Model of an ion on sidebands of two modes with a Stark term: lowest level of a sector

A doublet (σz = ±1, σ₊ = σ₋† = |↑⟩⟨↓|) couples to untruncated oscillators a and b. In units of a's quantum,
H = a†a + b†b + σz − 0.1σz a†a + 0.2(a²σ₊ + a†²σ₋) + 0.6(b†σ₊ + bσ₋).
Enclose the lowest energy E among the states that H connects to |0,0,↑⟩ (no quanta in a, none in b).

Bounds, which may include a small safety margin, are rounded outwards (lower ones down, upper ones up). Gaps, misses and percentage errors come from the printed numbers.

bσ₋ annihilates |0,0,↑⟩, and a†²σ₋ and b†σ₊ alternately generate |0,0,↑⟩, |2,0,↓⟩, |2,1,↑⟩, |4,1,↓⟩, |4,2,↑⟩, …. In this chain d(n) = ⟨n|H|n⟩ and β(n) = ⟨n−1|H|n⟩², counting sites from 0.
|2j,j,↑⟩: d(2j) = 2j + j + 1 − 0.1(2j) = 2.8j + 1, β(2j) = 0.36j.
|2j+2,j,↓⟩: d(2j+1) = (2j+2) + j − 1 + 0.1(2j+2) = 3.2j + 1.2, β(2j+1) = 0.04(2j+2)(2j+1).
Thus d = 1, 1.2, 3.8, 4.4, 6.6, 7.6, 9.4, 10.8, … and β = 0, 0.08, 0.36, 0.48, 0.72, 1.2, 1.08, 2.24, ….

For any weight q > 0, a link can lower the energy by at most qψ(n)² + (β/q)ψ(n−1)², by a completed square. So H ≥ diag R, with R(n) = d(n) − q(n) − β(n+1)/q(n+1) and q(0) = 0. The weights q(2j) = 2j and q(2j+1) = 0.16(2j+2) give
R(2j) = 2.8j + 1 − 2j − 0.25(2j+1) = 0.3j + 0.75,
R(2j+1) = 3.2j + 1.2 − 0.16(2j+2) − 0.18 = 2.88j + 0.7.
So R = 0.75, 0.7, 1.05, 3.58, 1.35, … and E ≥ R(1) = 0.7.

Now keep sites 0 to 3 exact. For the tail, q(2j) = 2.5j and q(2j+1) = 0.8(2j+2) give
R(2j) = 2.8j + 1 − 2.5j − 0.05(2j+1) = 0.2j + 0.95,
R(2j+1) = 3.2j + 1.2 − 0.8(2j+2) − 0.144 = 1.6j − 0.544.
Beyond site 3, R(n) ≥ R(4) = 1.35 ≥ x = 0.7526, so there the pivots of H − x, eliminated inwards by p(n) = d(n) − x − β(n+1)/p(n+1), are at least q(n). From q(4) = 5, rounding down:
p(3): 3.6474 − 0.72/5 → 3.5034
p(2): 3.0474 − 0.48/3.5034 → 2.9103
p(1): 0.4474 − 0.36/2.9103 → 0.3237
p(0): 0.2474 − 0.08/0.3237 → 0.0002
All are positive, so E ≥ 0.7526. The state ψ = (50, −44, 9, −2) has Σψ² = 4521 and Σdψ² = 2500 + 2323.2 + 307.8 + 17.6 = 5148.6, and the links subtract 2(2200√0.08 + 396√0.36 + 18√0.48) ≥ 1744.64, so ⟨H⟩ ≤ (5148.6 − 1744.64)/4521 ≤ 0.753.

The coupling lowers the level by S = d(0) − E ≈ 0.247. Each row is a separate certificate, whose pivots keep more digits than the worked ones.
last site kept | lower (pivots) | upper (chain cut there) | gap/S | time
1 | 0.743 | 0.801 | 0.23 | 3 ms
2 | 0.7525 | 0.7552 | 0.011 | 4 ms
3 | 0.752745 | 0.752844 | 4.0e-4 | 3 ms
4 | 0.7527563 | 0.7527602 | 1.6e-5 | 3 ms
5 | 0.752757459 | 0.752757519 | 2.4e-7 | 4 ms

The bound 0.7 misses by 21% of S, of which 69% is ⟨R⟩ − R(1) and 31% the dropped squares. Uncertified, ⟨a†a⟩ ≈ 0.889, ⟨b†b⟩ ≈ 0.0188 and ⟨σz⟩ ≈ 0.149.

Second-order perturbation theory about site 0 gives 1 − 0.08/0.2 ≈ 0.600, which is too low by 62% of S. Fourth order adds (0.08/0.2²)(0.08/0.2 − 0.36/2.8) ≈ 0.543, and the sum, 1.143, is too high by 158% of S.

With the couplings scaled by λ, new round weights, and the miss and S taken from each row's upper bound:
λ | bound from the least R | E | its miss/S
0.25 | 0.97500 | [0.97676, 0.97677] | 7.6%
0.5 | 0.91400 | [0.91960, 0.91961] | 7.0%
1.5 | 0.360 | [0.537, 0.538] | 39%
2 | −0.260 | [0.276, 0.277] | 74%
3 | −2.03 | [−0.40, −0.39] | 118%